First hole band in a continuum model of MoTe₂/WSe₂ at 3°

Take a moiré period of 4.0 nm and a mass of 0.6 mₑ, rounded so that a wave p = (h, j), in reciprocal vectors 60° apart, costs 209|p|² = 209(h² + hj + j²) meV. Summing over g = (1, 0), (−1, 1), (0, −1), and with illustrative couplings, one valley's holes see −16 Σ cos(g·r + 30°). K is (1/3, 1/3). With bands E₁(k) ≤ E₂(k) ≤ …, bound the first one's width W and the gap Δ = min E₂ − max E₁.

Bounds not marked as approximate are rounded outwards (lower ones down, upper ones up), scaled squared distances up and margins down. Percentages and bounds on W and Δ come from the printed numbers.

The potential is at least −41.6, so H ≥ 209|p|² − 41.6. Using that on the waves beyond a cutoff, in the Schur complement, gives a lower matrix to set against Ritz's. At Γ and ±K, combine each wave with its turns by 120°, which takes (1, 0) to (−1, 1), and by 240°, weighted by 1, ωᵐ and ω²ᵐ, with ω = exp(2πi/3). H conserves this rotation index m, and the waves with |p|² ≤ 1/3 give these small matrices:

k | m | diagonal entry | lowest level ≤ | with more waves
Γ | 0 | 0 | 0 | [−1.9, −1.8]
Γ | 1 | – | – | [200.5, 200.6]
Γ | 2 | – | – | [200.5, 200.6]
K | 0 | 209/3 − 16 cos 30° ≈ 55.81 | 55.9 | [54.6, 54.7]
K | 1 | 209/3 − 16 cos 150° ≈ 83.52 | 83.6 | [82.2, 82.3]
K | 2 | 209/3 − 16 cos 270° = 209/3 | 69.7 | [69.3, 69.4]

Time reversal gives −K the levels of K, with m = 1 and 2 exchanged. In the whole zone |k| ≤ 1/√3, and one lower matrix serves for all levels below 195 if the omitted waves lie higher:

waves | omitted waves at least | upper − lower for E₁ and E₂ at the corners
13 | 209(√4 − 1/√3)² − 41.6 ≈ 381 | up to about 0.37
19 | 209(√7 − 1/√3)² − 41.6 ≈ 853 | up to about 0.00054

The symmetry k → −k, the rotations and a mirror with complex conjugation leave 1/12 of the zone, a triangle with corners Γ = (0, 0), M = (1/2, 0) and K = (1/3, 1/3). Cut it into cells, and let μ ≤ E₁ be the lower matrix's least eigenvalue. For any point c, μ − 209|k − c|² is concave in k, so its least value at the corners bounds the whole cell. With rounded entries, four triangles give E₁ ≥ −2.2:

corners | μ there | c | 209 × squared distance to c | least difference
Γ, (1/4, 0), (1/12, 1/12) | −1.9, 10.9, 2.4 | Γ | 0, 13.1, 4.4 | −2.2
(1/12, 1/12), (1/4, 0), (1/6, 1/6) | 2.4, 10.9, 15.1 | (1/12, 1/12) | 0, 4.4, 4.4 | 2.4
(1/6, 1/6), M, K | 15.1, 42.4, 54.6 | (1/6, 1/6) | 0, 17.5, 17.5 | 15.1
(1/4, 0), M, (1/6, 1/6) | 10.9, 42.4, 15.1 | (1/4, 0) | 0, 13.1, 4.4 | 10.7

From above, freeze each cell's lowest state at its centre. Its energy is convex in k, so the corners prove E₁ ≤ 63.0:

corners | frozen state's energy there
Γ, M, (1/6, 1/6) | −1.3, 49.5, 15.3
(1/6, 1/6), (1/3, 1/12), (1/4, 1/4) | 15.4, 27.8, 36.1
(1/4, 1/4), (1/3, 1/12), K | 36.1, 28.5, 63.0
(1/3, 1/12), M, K | 30.5, 45.3, 61.6

E₂ is bounded from below like E₁, after adding to the lower matrix a large multiple of the projector on the centre's lowest state, which has rank one. Conversely, E₁ ≤ −1.8361 at Γ, E₁ ≥ 54.6363 at K and E₂ ≤ 58.5369 at M, so Δ ≤ 3.9006 and W ≥ 56.4724. The slack is the distance to that, as a share of it. Now bisect the worst cell repeatedly, each half keeping its parent's bound if that is better. Here the corner values and distances aren't rounded.

triangles, at most | min E₁ ≥ | max E₁ ≤ | min E₂ ≥ | W ≤ | slack | time
4 | −1.9 | 63.0 | 52.8 | 64.9 | 15% | 74 ms
16 | −1.84 | 55.20 | 57.95 | 57.04 | 1.0% | 0.2 s
64 | −1.8377 | 54.6368 | 58.5364 | 56.4745 | 0.0037% | 0.9 s

So 56.4724 ≤ W ≤ 56.4745 and 3.8996 ≤ Δ ≤ 3.9006 meV. The band is isolated, with Δ/W ≥ 0.069, and has m = 0, 0 and 0 at Γ, K and −K.

As the amplitude varies from its 16 meV, these are the lowest state's m and the least margin by which it lies below the next:

amplitude | Γ | K | −K
2 | 0, by 207 | 0, by 1.7 | 0, by 1.7
6 | 0, by 203 | 0, by 5.3 | 0, by 5.3
20 | 0, by 192 | 0, by 18 | 0, by 18
60 | 0, by 184 | 0, by 62 | 0, by 62